Delsarte–Yudin bounds for 49 particles on the sphere S² with the soft-core repulsion 1/(1 + (r/1.5)⁶)

N = 49 classical particles lie on the unit sphere in ℝ³, and r is the chord between two. The energy E sums 1/(1 + (r/1.5)⁶) over all 1176 pairs, and E₀ is its minimum. Particles may coincide.

Bounds are rounded outwards (lower ones down, upper ones up). Gaps and the slack on the trial come from the printed bounds.

Write 1/(1 + (r/1.5)⁶) as f(t), with t = x·y = 1 − r²/2. The zonal polynomials of S² are P₁ = t, P₂ = (3t² − 1)/2, P₃ = (5t³ − 3t)/2, P₄ = (35t⁴ − 30t² + 3)/8, P₅ = (63t⁵ − 70t³ + 15t)/8, … By the addition theorem, each structure factor S_k = 1 + (2/49) Σ_pairs P_k(t) is a sum of squares. For h = Σ c_k P_k,
E = 1200.5 c₀ − 24.5 h(1) + Σ_pairs (f − h) + 24.5 Σ_(k≥1) c_k S_k,
so E₀ ≥ 1200.5 c₀ − 24.5 h(1) if h ≤ f and c₁, c₂, … ≥ 0. Numerically f = 0.597 + 0.520 P₁ − 0.00657 P₂ − 0.114 P₃ − 0.0234 P₄ + 0.0195 P₅ + 0.0105 P₆ + … The negative P₂ term rules out h = f.

Linear programs find h, and interval arithmetic proves h ≤ f. The dual optimum (uncertified) gives a particle w partners at each contact point t, and its first negative S_k shows the least degree worth trying next.
degree | t (w) with w ≥ 0.01 | f(t) | lower bound | next S_k ≤ −0.002 (k ≤ 30) | seconds
1 | −0.417 (34.6), 1 (13.4) | 0.334, 1 | 611.35 | – | 0.03

The best of 300 descents puts the particles on 3 sites, to within r = 0.02: 1 site holding 17 and 2 sites holding 16. Pairs of sites lie at t = −0.509 (×2), −0.481 (×1). Its S_k start 0.010, 12, 31, 6.9, 13, 27. Its verified energy gives 611.35 ≤ E₀ ≤ 613.30. Random positions average 701.95, so the correlation energy (the amount that the upper bound saves) is 88.65. Relative to the correlation energy, the gap is 2.2% at degree 1.

A short certificate is exactly
h = 0.5295 + 0.47 P₁,
with h ≤ f proved on 9 subintervals. It has h(1) = 0.9995 against f(1) = 1, so E₀ ≥ 611.17. Its slack on the trial is 2.13. From unrounded values, S₁ supplies 5.4% of that. The table shares out the rest, assigning the trial's pairs to the nearest local minimum of f − h.
t | P₁ | f | h | pairs | share of slack
−0.418 | −0.418 | 0.3331 | 0.3330 | 800 | 85.7%
1 | 1 | 1.0000 | 0.9995 | 376 | 8.9%

The same h gives E₀ ≥ 0.26475N² − 0.49975N for every N.
N | lower | trial's sites × occupancy | upper
47 | 561.34 | 3×12 + 1×11 | 563.58
48 | 585.99 | 3×16 | 587.87
49 | 611.17 | 1×17 + 2×16 | 613.30
50 | 636.88 | 2×13 + 2×12 | 639.44
51 | 663.12 | 3×13 + 1×12 | 665.74

Must particles come close? If all pairs have r ≥ r₀, h ≤ f is only needed there, and degree 30 gives E ≥ 611.38 for r₀ = 0.02, E ≥ 611.54 for r₀ = 0.05 and E ≥ 614.06 for r₀ = 0.1. The last exceeds the upper bound, so every ground state has a pair with r < 0.1.